# A lower bound on the energy of every unrestricted Hartree–Fock determinant with a given spin projection: 5 electrons in 4 orbitals of Cu(CO)F₂ with its C–O bond stretched to 1.50 Å

Cu(CO)F₂, trigonal planar at the metal, with its C–O bond stretched from 1.15 to 1.50 Å. It lies in the yz plane. We keep 5 electrons in 4 localized ROHF/def2-SVP orbitals of the doublet, and freeze the other 56. Filled in the mean field: 1 = πy(C–O), 2 = πx(C–O). Half filled: 3 = d(Cu). Empty: 4 = πy*(C–O).

H = Σ h_pq E_pq + ½ Σ (pq|rs) (E_pq E_rs − δ_qr E_ps), where E_pq = a†_p↑ a_q↑ + a†_p↓ a_q↓. It is defined by these rounded integrals, in units of 5 millihartree, with h_pq = h_qp and (pq|rs) = (qp|rs) = (rs|pq). Any others are zero.
h11 = −507, h22 = −503, h33 = −316, h44 = −381, h14 = 59
(11|11) = 126, (11|22) = 113, (11|33) = 37, (11|44) = 87, (22|22) = 122, (22|33) = 37, (22|44) = 82, (33|33) = 206, (33|44) = 56, (44|44) = 107
(12|12) = 5, (14|14) = 24, (24|24) = 2, (34|34) = 1
(11|14) = −27, (22|14) = −21, (33|14) = 9, (44|14) = 10
(12|24) = −2

Proved bounds are rounded outwards, and the gaps between them come from the printed numbers. Means, estimates and other approximate numbers below are rounded one at a time, so a list of them can miss its exact total in the last digit, and one that shows as zero may just be small.

Let E be the lowest energy of any single determinant with three up and two down electrons, whose orbitals are real combinations of these and may differ between the spins. A self-consistent field calculation finds only a stationary point. The aim is to prove how far below it the global minimum can be.

## The energy as a quadratic polynomial

A determinant is described by a density matrix γ for each spin, which is symmetric, has γ² = γ, and has the number of electrons as its trace. The mean-field determinant |22↑0⟩ has the energy −1498. If δ↑ and δ↓ are the changes in γ from it, and δ is their sum, the energy changes by exactly
Σ_σ tr F_σ δ_σ + ½ Σ (pq|rs) δ_pq δ_rs − ½ Σ_σ Σ (pr|qs) δ_σpq δ_σrs.
Its Fock matrix F_σpq = h_pq + Σ (pq|rs)(γ↑ + γ↓)_rs − Σ (pr|qs) γ_σrs is
for spin up: F11 = −123, F22 = −123, F33 = −168, F44 = −14, F14 = 1
for spin down: F11 = −123, F22 = −123, F33 = 38, F44 = −13, F14 = 1
The exchange term makes this polynomial non-convex. But we may add Σ_σ tr Λ_σ (γ_σ² − γ_σ) for any symmetric matrices Λ, as that is zero for every determinant. It adds tr Λ δ² to the quadratic part. If that makes it positive definite, completing the square gives a lower bound. We settle for the first such bound that comes within 2 millihartree of our upper bound, if one does.

## The natural multipliers

To cancel the linear terms among the filled orbitals and among the empty ones, take Λ = γ (μ − F) γ + (1 − γ)(F − μ)(1 − γ), where μ is free because the trace of δ_σ is zero. That leaves only the elements of F between filled and empty orbitals, which vanish at a stationary point. Choose μ to make the quadratic part as positive as possible:
for spin up, μ = −54: Λ11 = 69, Λ22 = 69, Λ33 = 114, Λ44 = 40
for spin down, μ = −53: Λ11 = 70, Λ22 = 70, Λ33 = 91, Λ44 = 40

Two kinds of change are most likely to make the quadratic part negative, because they move the two spins oppositely and so cost no Coulomb energy. Let Δ = F_aa − F_ii, averaged over the spins that move. Rotating a filled orbital i towards an empty one a, with δ↑_ia = −δ↓_ia = x, gives 2x² (Δ − (ii|aa) − (ia|ia)). Moving occupation, with δ↑_aa = −δ↑_ii = −δ↓_aa = δ↓_ii = x, gives 2x² (Δ − ½ (ii|ii) − ½ (aa|aa) + (ia|ia)). When only one spin can move, either kind gives x² (Δ − (ii|aa) + (ia|ia)).

| i → a | Δ | bracket for rotating | bracket for moving occupation |
| --- | --- | --- | --- |
| 1 → 3, down only | 161 | 124 | 124 |
| 1 → 4 | 109.5 | −1.5 | 17 |
| 2 → 3, down only | 161 | 124 | 124 |
| 2 → 4 | 109.5 | 25.5 | −3 |
| 3 → 4, up only | 154 | 99 | 99 |

Here the quadratic part isn't positive. Its lowest eigenvalue, for tr δ↑² + tr δ↓² = 1, is about −15. For example, with the nonzero elements
δ↑11 = −1, δ↑22 = −1, δ↑33 = −1, δ↑44 = 3, δ↑14 = 1, δ↓11 = 1, δ↓22 = 1, δ↓33 = 1, δ↓44 = −3, δ↓14 = −1
it is −301. Either there is a lower determinant, or these multipliers are too weak to show that there isn't.

Going downhill numerically from 40 random starts finds nothing that is even a millihartree lower.

## Using the limits on the occupations

So far nothing says directly that each occupation lies between 0 and 1. The term (pp|pp) δ↑_pp δ↓_pp can then be negative even for a filled or an empty orbital, by taking one spin's occupation outside that range. But γ↑_pp γ↓_pp and (1 − γ↑_pp)(1 − γ↓_pp) are nonnegative, so we may subtract multiples of them, which cancels part of that term. Tuning for the most positive quadratic part, with a penalty on large multiples, and then rounding, subtract
93(1 − γ↑11)(1 − γ↓11) + 55 γ↑44 γ↓44

With the same rule for Λ about this determinant, the best choice is μ = −49 for spin up and μ = −52 for spin down.

The quadratic part's lowest eigenvalue is then about −7.4, which isn't enough.

## Tuning all the multipliers

Large enough multipliers always make the quadratic part positive, but they leave a linear term, and completing the square then costs something. Tuning all the multipliers numerically for the best bound, with a safety margin so that the quadratic part stays positive when they are rounded, gives
for spin up: Λ11 = 90.7, Λ22 = 73.9, Λ33 = 109, Λ44 = 41.7, Λ14 = 0.8
for spin down: Λ11 = 89.6, Λ22 = 73.3, Λ33 = 97.4, Λ44 = 44
and, in place of any earlier ones, the nonnegative products to subtract are 20.4(1 − γ↑11)(1 − γ↓11) + 48.2(1 − γ↑22)(1 − γ↓22) + 29.6 γ↑44 γ↓44.

An exact Cholesky factorization shows that the quadratic part is positive definite on traceless δ↑ and δ↓. Its lowest eigenvalue, for tr δ↑² + tr δ↓² = 1, is about 0.28. Completing the square on the linear terms that remain puts the polynomial's minimum at most 4.65 below −1498, so E ≥ −1502.65.

That leaves room for a lower determinant, so we try 260 more random starts, but they do no better than the first 40.

## Result

So −1502.65 ≤ E ≤ −1498.00 is proved for this Hamiltonian. No such determinant is more than 4.65 below the mean-field one.

# The same method for 5 electrons in 4 orbitals of Cu(CO)F₂ with its C–O bond stretched to 2.05 Å

Cu(CO)F₂, trigonal planar at the metal, with its C–O bond stretched from 1.15 to 2.05 Å. It lies in the yz plane. We keep 5 electrons in 4 localized ROHF/def2-SVP orbitals of the doublet, and freeze the other 56. Filled in the mean field: 1 = py(O), 2 = px(O). Half filled: 3 = d(Cu). Empty: 4 = py(C).

H = Σ h_pq E_pq + ½ Σ (pq|rs) (E_pq E_rs − δ_qr E_ps), where E_pq = a†_p↑ a_q↑ + a†_p↓ a_q↓. It is defined by these rounded integrals, in units of 5 millihartree, with h_pq = h_qp and (pq|rs) = (qp|rs) = (rs|pq). Any others are zero.
h11 = −567, h22 = −567, h33 = −280, h44 = −277, h14 = 38
(11|11) = 154, (11|22) = 139, (11|33) = 29, (11|44) = 51, (22|22) = 154, (22|33) = 29, (22|44) = 50, (33|33) = 203, (33|44) = 61, (44|44) = 117
(12|12) = 8, (14|14) = 3, (34|34) = 1
(11|14) = −16, (22|14) = −13, (33|14) = 4, (44|14) = 8
(12|24) = −1

Let E be the lowest energy of any single determinant with three up and two down electrons, whose orbitals are real combinations of these and may differ between the spins.

## The energy as a quadratic polynomial

The mean-field determinant |22↑0⟩ has the energy −1584.
Its Fock matrix F_σpq = h_pq + Σ (pq|rs)(γ↑ + γ↓)_rs − Σ (pr|qs) γ_σrs is
for spin up: F11 = −114, F22 = −114, F33 = −164, F44 = −18, F14 = 1
for spin down: F11 = −114, F22 = −114, F33 = 39, F44 = −17, F14 = 1

## The natural multipliers

Choose μ to make the quadratic part as positive as possible:
for spin up, μ = −58: Λ11 = 56, Λ22 = 56, Λ33 = 106, Λ44 = 40
for spin down, μ = −60: Λ11 = 54, Λ22 = 54, Λ33 = 99, Λ44 = 43

| i → a | Δ | bracket for rotating | bracket for moving occupation |
| --- | --- | --- | --- |
| 1 → 3, down only | 153 | 124 | 124 |
| 1 → 4 | 96.5 | 42.5 | −36 |
| 2 → 3, down only | 153 | 124 | 124 |
| 2 → 4 | 96.5 | 46.5 | −39 |
| 3 → 4, up only | 146 | 86 | 86 |

Here the quadratic part isn't positive. Its lowest eigenvalue, for tr δ↑² + tr δ↓² = 1, is about −22. For example, with the nonzero elements
δ↑11 = 1, δ↑22 = 1, δ↑33 = 1, δ↑44 = −3, δ↓11 = −1, δ↓22 = −1, δ↓33 = −1, δ↓44 = 3
it is −384. Either there is a lower determinant, or these multipliers are too weak to show that there isn't.

Going downhill numerically from 40 random starts finds nothing that is even a millihartree lower.

## Using the limits on the occupations

Tuning for the most positive quadratic part, with a penalty on large multiples, and then rounding, subtract
43(1 − γ↑11)(1 − γ↓11) + 24(1 − γ↑22)(1 − γ↓22) + 87 γ↑44 γ↓44

Use the same rule for Λ. Choose μ to make the quadratic part as positive as possible, and round:
for spin up, μ = −28: Λ11 = 86, Λ22 = 86, Λ33 = 136, Λ44 = 10
for spin down, μ = −41: Λ11 = 73, Λ22 = 73, Λ33 = 80, Λ44 = 24

An exact Cholesky factorization shows that the quadratic part is positive definite on traceless δ↑ and δ↓. Its lowest eigenvalue, for tr δ↑² + tr δ↓² = 1, is about 1.5. Completing the square on the linear terms that remain puts the polynomial's minimum at most 0.08 below −1584, so E ≥ −1584.08.

## Result

So −1584.08 ≤ E ≤ −1584.00 is proved for this Hamiltonian. No such determinant is more than 0.08 below the mean-field one.

# The same method for 5 electrons in 4 orbitals of Cu(CO)F₂ with its C–O bond stretched to 2.45 Å

Cu(CO)F₂, trigonal planar at the metal, with its C–O bond stretched from 1.15 to 2.45 Å. It lies in the yz plane. We keep 5 electrons in 4 localized ROHF/def2-SVP orbitals of the doublet, and freeze the other 56. Filled in the mean field: 1 = py(O), 2 = px(O). Half filled: 3 = d(Cu). Empty: 4 = py(C).

H = Σ h_pq E_pq + ½ Σ (pq|rs) (E_pq E_rs − δ_qr E_ps), where E_pq = a†_p↑ a_q↑ + a†_p↓ a_q↓. It is defined by these rounded integrals, in units of 5 millihartree, with h_pq = h_qp and (pq|rs) = (qp|rs) = (rs|pq). Any others are zero.
h11 = −581, h22 = −581, h33 = −264, h44 = −239, h14 = 16
(11|11) = 159, (11|22) = 144, (11|33) = 26, (11|44) = 41, (22|22) = 159, (22|33) = 26, (22|44) = 41, (33|33) = 202, (33|44) = 61, (44|44) = 118
(12|12) = 8, (34|34) = 1
(11|14) = −6, (22|14) = −6, (33|14) = 1, (44|14) = 3

Let E be the lowest energy of any single determinant with three up and two down electrons, whose orbitals are real combinations of these and may differ between the spins.

## The energy as a quadratic polynomial

The mean-field determinant |22↑0⟩ has the energy −1606.
Its Fock matrix F_σpq = h_pq + Σ (pq|rs)(γ↑ + γ↓)_rs − Σ (pr|qs) γ_σrs is
for spin up: F11 = −116, F22 = −116, F33 = −160, F44 = −15, F14 = −1
for spin down: F11 = −116, F22 = −116, F33 = 42, F44 = −14, F14 = −1

## The natural multipliers

Choose μ to make the quadratic part as positive as possible:
for spin up, μ = −58: Λ11 = 58, Λ22 = 58, Λ33 = 102, Λ44 = 43
for spin down, μ = −61: Λ11 = 55, Λ22 = 55, Λ33 = 103, Λ44 = 47

| i → a | Δ | bracket for rotating | bracket for moving occupation |
| --- | --- | --- | --- |
| 1 → 3, down only | 158 | 132 | 132 |
| 1 → 4 | 101.5 | 60.5 | −37 |
| 2 → 3, down only | 158 | 132 | 132 |
| 2 → 4 | 101.5 | 60.5 | −37 |
| 3 → 4, up only | 145 | 85 | 85 |

Here the quadratic part isn't positive. Its lowest eigenvalue, for tr δ↑² + tr δ↓² = 1, is about −20. For example, with the nonzero elements
δ↑11 = 1, δ↑22 = 1, δ↑33 = 1, δ↑44 = −3, δ↓11 = −1, δ↓22 = −1, δ↓33 = −1, δ↓44 = 3
it is −351. Either there is a lower determinant, or these multipliers are too weak to show that there isn't.

Going downhill numerically from 40 random starts finds nothing that is even a millihartree lower.

## Using the limits on the occupations

Tuning for the most positive quadratic part, with a penalty on large multiples, and then rounding, subtract
33(1 − γ↑11)(1 − γ↓11) + 29(1 − γ↑22)(1 − γ↓22) + 97 γ↑44 γ↓44

Use the same rule for Λ. Choose μ to make the quadratic part as positive as possible, and round:
for spin up, μ = −18: Λ11 = 98, Λ22 = 98, Λ33 = 142, Λ44 = 3
for spin down, μ = −39: Λ11 = 77, Λ22 = 77, Λ33 = 81, Λ44 = 25

An exact Cholesky factorization shows that the quadratic part is positive definite on traceless δ↑ and δ↓. Its lowest eigenvalue, for tr δ↑² + tr δ↓² = 1, is about 5.6. Completing the square on the linear terms that remain puts the polynomial's minimum at most 0.04 below −1606, so E ≥ −1606.04.

## Result

So −1606.04 ≤ E ≤ −1606.00 is proved for this Hamiltonian. No such determinant is more than 0.04 below the mean-field one.